Which operators carry a lower bound: the π electrons of cyclopropenone with its O–C2 bond stretched to 1.35 Å

Cyclopropenone (C₃H₂O, SMILES O=C1C=C1, with its heavy atoms numbered from the left), with its O–C2 bond stretched from 1.19 to 1.35 Å. Bond lengths in Å: C2–C3, C2–C4 1.43. We keep 4 electrons in 4 atom-centred combinations of RHF/6-31G orbitals, and freeze the other 24. They are 1 = p(O), 2 = p(C2), 3 = p(C3), 4 = p(C4).

Let a_p and b_p remove an up and a down electron from orbital p, and E_pq = a_p†a_q + b_p†b_q. Then H = Σ h_pq E_pq + ½ Σ (pq|rs) (E_pq E_rs − δ_qr E_ps) is defined by these rounded integrals, with h_pq = h_qp and (pq|rs) = (qp|rs) = (rs|pq). Any others are set to zero. That can drop small repulsion integrals. With that and the rounding, this H is only a model of the active space. Energies are in millihartree.
h11 = −1482, h22 = −1365, h33 = −1154, h44 = −1154, h12 = −112, h13 = 9, h14 = 9, h23 = −106, h24 = −106, h34 = −129
(11|11) = 789, (11|22) = 346, (11|33) = 188, (11|44) = 188, (22|22) = 654, (22|33) = 315, (22|44) = 315, (33|33) = 633, (33|44) = 325, (44|44) = 633
(12|12) = 4, (23|23) = 3, (24|24) = 3, (34|34) = 4
(11|12) = −14, (11|13) = 7, (11|14) = 7, (11|23) = −5, (11|24) = −5, (22|12) = −11, (22|23) = −3, (22|24) = −3, (33|12) = −6, (33|13) = 6, (33|23) = −3, (33|24) = 2, (33|34) = −8, (44|12) = −6, (44|14) = 6, (44|23) = 2, (44|24) = −3, (44|34) = −8

E₀ is the lowest energy of this finite-basis H for 4 electrons with total spin 0. ⟨H⟩ is linear in the moments γ_pq = ⟨E_pq⟩ and Γ(pq|rs) = ⟨E_pq E_rs⟩ − δ_qr γ_ps, the spin-free one- and two-electron reduced density matrices (RDMs). As H is real, we can take the state to be real, with γ_pq = γ_qp and Γ(pq|rs) = Γ(rs|pq) = Γ(qp|sr). Minimizing ⟨H⟩ over all values of the moments that meet a chosen set of necessary conditions is a semidefinite program, and gives a lower bound (the variational 2-RDM method, or bootstrap).

Our operators are the excitations E_pq, the triplet excitations M_pq = √6 b_p†a_q, the singlet pairs S_pq = b_q a_p + b_p a_q, the triplet pairs T_pq = √6 a_q a_p, the hole pairs S† and T†, and c_p = √2 a_p and c†. The square roots only clear fractions. Averaging a state over all directions of its spin leaves γ and Γ unchanged, so we always do so, for trial states too. Then γ and Γ determine the averages of our operators' products. Normal ordering gives
⟨E_pq†E_rs⟩ = δ_pr γ_qs + Γ(qp|rs)
⟨S_pq†S_rs⟩ = Γ(pr|qs) + Γ(ps|qr)

The N-representability conditions that we impose are:
- Sum rules, two for the number of electrons and one for the total spin: Σ γ_pp = 4, Σ_r Γ(pq|rr) = 3γ_pq and Σ_r Γ(pr|rq) = 0.
- Box bounds: 0 ≤ γ_pp ≤ 2, 0 ≤ Γ(pp|qq) ≤ 4, and any other γ is within ±1 and Γ within ±2.
- ⟨A†A⟩ ≥ 0 for each single operator A above.
- The square O†O has ⟨O†O⟩ ≥ 0 for every real combination O of the operators in a chosen basis, so that their moment matrix ⟨A†B⟩ is positive semidefinite. It has a block for each type of operator, and the constant 1 counts as type E. Complete blocks give the P (S, T), Q (S†, T†) and G (E, M) conditions.

This H is small enough to diagonalize, so we do that first. To make a trial state, we take the main kets of the exact lowest state, and optimize and round their amplitudes. This trial state, which we don't normalize, gives an upper bound. In its kets, pq creates the singlet pair a_p†b_q† + a_q†b_p†, and pp creates a_p†b_p†.
ψ = 50|11 34⟩ + 39|12 34⟩ + 33|11 33⟩ + 33|11 44⟩ + 31|11 23⟩ + 31|11 24⟩ + 25|12 33⟩ + 25|12 44⟩ − 20|13 22⟩ − 20|14 22⟩ + 15|11 22⟩ + 11|22 34⟩ + 7|22 33⟩ + 7|22 44⟩
Its energy is U ≈ −3937.532, and its correlation energy, counted from the determinant of its most occupied natural orbitals, is 45. The orbitals hold 1.50, 0.77, 0.86 and 0.86 electrons, each rounded separately. By the gap we mean U minus the lower bound, and by a gain or loss a rise or fall of the lower bound. We also use E₀ to judge our progress and decide when to stop.

We start with all 73 operators in the basis. The bound is then −3939.581, and the gap is 2.049. Adding the T1 and T2 conditions as well, ⟨O†O + OO†⟩ ≥ 0 for every cubic O, would leave 0.243. The question is which of our operators the bound needs, if we let the gap grow to a limit of about 5.2. Choices are made before rounding, and ties or very near ties are broken arbitrarily. Gains, losses and computed bounds follow from the rounded gaps, so a very small gain or loss shows as zero. Moments, matrix entries, weights and other diagnostics are each rounded from unrounded values, so they can disagree in the last digits, or show as zero when small. Numbers are computed in floating point unless they are called proved. Proved bounds are rounded outwards, and the windows between them come from the printed numbers, as do percentages. By the minimizer we mean the optimal moments, taken near their analytic centre if they aren't unique.

Leaving aside the smallest blocks:
block | operators | gap without it | gap with no other block
E | 17 | 3.09 | 55.1
M | 16 | 6.25 | 73.3
S | 10 | 5.89 | 488
S† | 10 | 6.83 | 372
T | 6 | 2.049 | 582
T† | 6 | 2.049 | 582

The dual solution is a certificate: it writes ⟨H⟩ as the bound plus nonnegative terms, such as weighted squares. A term's slack is its value in ψ, so the slacks add up to the gap and show where the bound, or ψ, falls short. In a tight certificate, an operator's square can therefore have a large weight only if the operator nearly annihilates ψ. A certificate's split into squares isn't unique, so squares that we quote in different places can come from different splits.

These are some of the certificate's main squares:
weight | operator | slack
64 | S44 − 0.34 S34 − 0.28 S33 − 0.14 S23 + … | 0.07
59 | E33 + 0.55 E44 + 0.5 E23 − 1.13 + … | 0.44
59 | S33 − 0.47 S34 − 0.18 S24 − 0.14 S23 + … | 0.12
55 | S12 − 0.88 S22 − 0.55 S11 + 0.36 S23 + … | 0.37
49 | S34† + 0.76 S33† + 0.76 S44† + 0.55 S23† + … | 0.21
41 | E44 + 0.59 E24 + 0.28 E34 − 0.73 + … | 0.21
28 | M33 + M44 + 0.43 M32 + 0.43 M42 + … | 0.25
26 | S22† + S12† − 0.19 S13† − 0.19 S14† + … | 0.18
7.1 | M22 − 0.79 M21 − 0.42 M23 − 0.42 M24 + … | 0.06
The operator S44 − S34 takes an electron from the antibonding combination of p(C4) and p(C3), φ4 − φ3 (where φ_p is orbital p), which holds only 0.06 electrons. So its square averages to only 0.13 in ψ, against 0.44 for S44 alone.
The operator S33 − S34 takes an electron from the antibonding combination of p(C3) and p(C4), φ3 − φ4, which holds only 0.06 electrons. So its square averages to only 0.13 in ψ, against 0.44 for S33 alone.
To see why S12 and S11 go together, note that S12|12 34⟩ = S11|11 34⟩. These kets have amplitudes 39 and 50 in ψ, so they cancel in S12 − 0.78 S11. Its square averages to 0.37 in ψ, against 1.1 for S12 alone.

We first remove the whole of blocks T, T†, c and c†, which leaves a gap of 2.049. We then try removing each operator in turn, and drop E11, E21 and M11, which add little. That leaves a gap of 2.051. From here we remove one operator at a time. Removing an operator is like adding an infinite ε to its diagonal entry in the moment matrix. As ε grows, the bound falls at the rate Z, the operator's diagonal entry in the certificate's Gram matrix. But Z shrinks as other operators take over, at first over the range r = −Z/(dZ/dε). So Zr is a rough guide to the loss. It is usually too low, and far too low if the others can't take over fully. One extra solve gives Z and r for every operator, from the interior-point solver's Hessian on the central path at a barrier weight of gap/200. The first time, we try every removal by solving again. After that we try the four with the least Zr, five at random, and those that lost least when last tried. We take the one that loses least, and the tables show it with a random sample of the others that we tried.

Next we remove E31, which leaves a gap of 2.073.

With 49 operators left, the gap is 2.073. We try 8 removals, and show 7.
operator | Z | r | Zr | loss
E12 | 1.1 | 0.017 | 0.019 | 0.021
E13 | 0.65 | 0.025 | 0.016 | 0.027
E14 | 0.65 | 0.023 | 0.015 | 0.020
E32 | 2.0 | 0.063 | 0.13 | 0.232
E41 | 0.23 | 0.062 | 0.014 | 0.012
M22 | 7.7 | 0.0073 | 0.056 | 0.228
M32 | 5.8 | 0.10 | 0.58 | 1.14
We remove E41, which moves an electron from p(O) to p(C4).

With 48 operators left, the gap is 2.085. We try 8 removals, and show 6.
operator | Z | r | Zr | loss
E12 | 1.0 | 0.018 | 0.018 | 0.024
E13 | 0.62 | 0.025 | 0.016 | 0.026
E33 | 59 | 0.0077 | 0.45 | 1.34
M24 | 6.5 | 0.036 | 0.23 | 0.511
S14† | 6.3 | 0.055 | 0.35 | 0.562
S33† | 29 | 0.015 | 0.44 | 0.462
We remove E12, which moves an electron from p(C2) to p(O). That makes the constant matter more: its loss rises from 0.660 to 1.29.

With 47 operators left, the gap is 2.109. We try 9 removals.
operator | Z | r | Zr | loss
E13 | 0.43 | 0.031 | 0.013 | 0.014
E14 | 0.43 | 0.031 | 0.013 | 0.014
E22 | 2.3 | 0.062 | 0.14 | 0.287
E23 | 11 | 0.023 | 0.25 | 0.577
E33 | 65 | 0.010 | 0.65 | 1.32
E34 | 2.5 | 0.015 | 0.038 | 0.045
E43 | 2.5 | 0.015 | 0.038 | 0.045
M41 | 4.1 | 0.18 | 0.74 | 1.20
S12 | 51 | 0.026 | 1.3 | 1.16
We remove E13, which moves an electron from p(C3) to p(O).

Next we remove these, with the gap after each: E14 → 2.124; E34 → 2.157; E43 → 2.196; M12 → 2.404.

With 42 operators left, the gap is 2.404. We try 10 removals, and show 8.
operator | Z | r | Zr | loss
E22 | 1.9 | 0.088 | 0.17 | 0.313
E32 | 1.8 | 0.12 | 0.22 | 0.388
E42 | 1.8 | 0.12 | 0.22 | 0.388
M21 | 6.4 | 0.012 | 0.077 | 1.11
M22 | 10 | 0.011 | 0.11 | 0.92
M44 | 20 | 0.029 | 0.58 | 1.61
S24 | 13 | 0.063 | 0.82 | 1.44
S22† | 42 | 0.041 | 1.7 | 2.00
We remove E22, which counts the electrons in p(C2).

Next we remove E32, which leaves a gap of 2.837.

With 40 operators left, the gap is 2.837. We try 10 removals, and show 5.
operator | Z | r | Zr | loss
E42 | 0.059 | 0.34 | 0.020 | 0.011
M14 | 2.3 | 0.084 | 0.19 | 0.32
M23 | 11 | 0.12 | 1.3 | 1.33
S34 | 15 | 0.025 | 0.38 | 0.43
S33† | 33 | 0.022 | 0.73 | 0.70
We remove E42, which moves an electron from p(C2) to p(C4).

With 39 operators left, the gap is 2.848. We try 9 removals, and show 7.
operator | Z | r | Zr | loss
E23 | 5.4 | 0.064 | 0.35 | 0.48
M13 | 2.3 | 0.087 | 0.20 | 0.33
M14 | 2.3 | 0.087 | 0.20 | 0.33
M23 | 11 | 0.12 | 1.3 | 1.33
S13 | 2.7 | 0.10 | 0.27 | 0.78
S11† | 161 | 0.23 | 37 | 13.78
S22† | 43 | 0.10 | 4.3 | 1.93
We remove M13, which moves an electron from p(C3) to p(O) and flips its spin. That makes M22 matter more: its loss rises from 0.60 to 1.13.

With 38 operators left, the gap is 3.18. We try 10 removals, and show 8.
operator | Z | r | Zr | loss
E23 | 3.8 | 0.044 | 0.17 | 0.27
E24 | 5.6 | 0.061 | 0.34 | 0.47
M14 | 1.6 | 0.034 | 0.054 | 0.12
M23 | 12 | 0.10 | 1.2 | 1.20
S14 | 1.8 | 0.11 | 0.20 | 0.65
S33 | 55 | 0.093 | 5.1 | 2.46
S34 | 20 | 0.032 | 0.64 | 0.98
S44† | 38 | 0.031 | 1.2 | 0.86
We remove M14, which moves an electron from p(C4) to p(O) and flips its spin.

With 37 operators left, the gap is 3.30. We try 15 removals, and show 5.
operator | Z | r | Zr | loss
E23 | 4.8 | 0.070 | 0.34 | 0.47
M42 | 4.5 | 0.26 | 1.2 | 1.51
S13 | 1.7 | 0.13 | 0.22 | 0.75
S23 | 13 | 0.077 | 1.0 | 2.21
S12† | 31 | 0.051 | 1.6 | 7.98
We remove E23, which moves an electron from p(C3) to p(C2). That makes S33† matter more: its loss rises from 1.31 to 5.15.
The new minimizer has Γ(23|44) = 0.195 (0.214 in ψ; coefficient 4 in ⟨H⟩, counting every term with this moment), Γ(33|44) = 0.511 (0.520 in ψ), Γ(44|44) = 0.206 (0.219 in ψ), γ23 = 0.3954, γ33 = 0.8663, γ44 = 0.8616, Γ(23|32) = −0.177, Γ(23|33) = 0.150 and Γ(33|33) = 0.210. For O = E33 + 0.9 E44 + 0.6 E23 − 1.9,
⟨O†O⟩ = [γ33 + Γ(33|33)] + 0.81[γ44 + Γ(44|44)] + 0.36[γ33 + Γ(23|32)] + 3.61 + 1.8Γ(33|44) + 1.2Γ(23|33) − 3.8γ33 + 1.08Γ(23|44) − 3.42γ44 − 2.28γ23 = 5.799 (diagonal) − 5.830 (cross terms) = −0.031, against 0.014 in ψ.

With 36 operators left, the gap is 3.77. We try 10 removals, and show 5.
operator | Z | r | Zr | loss
E24 | 7.3 | 0.11 | 0.80 | 0.51
M32 | 4.6 | 0.15 | 0.69 | 1.35
S14 | 1.5 | 0.075 | 0.11 | 0.40
S13† | 2.6 | 0.11 | 0.29 | 0.59
S34† | 57 | 0.15 | 8.6 | 4.57
We remove S14, which takes a singlet pair from p(O) and p(C4).
The new minimizer has Γ(12|43) = 0.68 (0.62 in ψ; coefficient 0 in ⟨H⟩) and Γ(23|33) = 0.150 (0.140 in ψ; coefficient −6 in ⟨H⟩). For A = S23, B = S33, C = S14 and D = S11,
⟨A†A⟩ = Γ(22|33) + Γ(23|32) = 0.456
⟨A†B⟩ = 2Γ(23|33) = 0.301, ⟨B†B⟩ = 2Γ(33|33) = 0.416
⟨A†C⟩ = Γ(12|43) + Γ(13|42) = 0.268, ⟨B†C⟩ = 2Γ(13|43) = −0.180, ⟨C†C⟩ = Γ(11|44) + Γ(14|41) = 0.702
⟨A†D⟩ = 2Γ(12|13) = −0.11, ⟨B†D⟩ = 2Γ(13|13) = 0.02, ⟨C†D⟩ = 2Γ(11|14) = −0.46, ⟨D†D⟩ = 2Γ(11|11) = 2.01
So O = A − B − 0.7C − 0.1D has ⟨O†O⟩ = −0.032, against 0.076 in ψ.

Next we remove these, with the gap after each: E24 → 4.69; the constant → 4.69; E33 → 4.69; E44 → 4.69.

With 31 operators left, the gap is 4.69. We try 10 removals, and show 5.
operator | Z | r | Zr | loss
M24 | 10 | 0.27 | 2.7 | 2.71
S13 | 1.5 | 0.083 | 0.12 | 0.34
S34 | 31 | 0.084 | 2.6 | 12.44
S13† | 2.8 | 0.11 | 0.31 | 0.63
S14† | 3.0 | 0.11 | 0.33 | 1.31
We remove S13, which takes a singlet pair from p(O) and p(C3).
The new minimizer has Γ(11|11) = 0.98 (1.03 in ψ) and Γ(12|12) = 0.122 (0.143 in ψ; coefficient 4 in ⟨H⟩). For A = S12, B = S11, C = S13 and D = S22,
⟨A†A⟩ = Γ(11|22) + Γ(12|21) = 1.075
⟨A†B⟩ = 2Γ(11|12) = 1.2278, ⟨B†B⟩ = 2Γ(11|11) = 1.955
⟨A†C⟩ = Γ(11|23) + Γ(12|31) = 0.158, ⟨B†C⟩ = 2Γ(11|13) = −0.429, ⟨C†C⟩ = Γ(11|33) + Γ(13|31) = 0.699
⟨A†D⟩ = 2Γ(12|22) = 0.446, ⟨B†D⟩ = 2Γ(12|12) = 0.245, ⟨C†D⟩ = 2Γ(12|32) = 0.292, ⟨D†D⟩ = 2Γ(22|22) = 0.368
So O = A − 0.7B − 0.5C − 0.4D has ⟨O†O⟩ = −0.013, against 0.029 in ψ.

Every removal that we try now would take the gap past our limit, so we stop. A check of all the removals shows that the cheapest, of S13†, would raise it to 6.36. We end with these 30 operators, for which the bound is −3942.56 and the gap is 5.03:
Complete blocks: S†
Block M: all but M11, M12, M13 and M14
Block S: all but S13 and S14

Losses don't add. Two operators that can stand in for each other lose more together than the sum, and two that need each other lose less. We try a random 40 of the 317 pairs that share an orbital or a block. These are the three that lose most relative to the sum, the two that lose least, and three more at random:
A | B | without A | without B | without both
M21 | S22† | 2.33 | 10.79 | 80.0
M22 | S22† | 1.79 | 10.79 | 63.9
M24 | S22 | 3.77 | 14.14 | 19.18
M31 | S23 | 4.74 | 5.06 | 18.70
M41 | S34† | 4.74 | 8.62 | 51.8
S22 | S24 | 14.14 | 5.06 | 15.27
S11† | S34† | 21.36 | 8.62 | 33.9
S33† | S34† | 11.83 | 8.62 | 16.10

The sum-of-squares certificate for the conditions that we chose, rounded to rational numbers and verified in exact arithmetic, proves E₀ ≥ −3942.56. These are some of its main squares:
weight | operator | slack
80 | S22 − 0.7 S12 + 0.3 S11 − 0.2 S23 + … | 1.7
57 | S33† + 0.73 S23† + 0.57 S34† − 0.14 S44† + … | 0.5
56 | S44† + 0.74 S24† + 0.67 S34† + 0.13 S22† + … | 0.5
42 | S12† + 0.85 S22† + 0.16 S13† + 0.16 S14† + … | 0.2
12 | M24 + 0.69 M44 − 0.68 M22 + 0.61 M42 + … | 0.7
11 | M23 + 0.62 M32 + 0.61 M33 − 0.58 M22 + … | 0.8
Note that S33†|12 44⟩ = −S34†|12 34⟩. These kets have amplitudes 25 and 39 in ψ, so they cancel in S33† + 0.64 S34†. Its square averages to 0.33 in ψ, against 1.0 for S33† alone.

With the trial state, we have proved −3942.56 ≤ E₀ ≤ −3937.53, a window of 5.03, or 11% of ψ's correlation energy. Our earlier diagonalization gave E₀ ≈ −3937.77, so the lower bound is off by 4.79 and the upper by 0.24.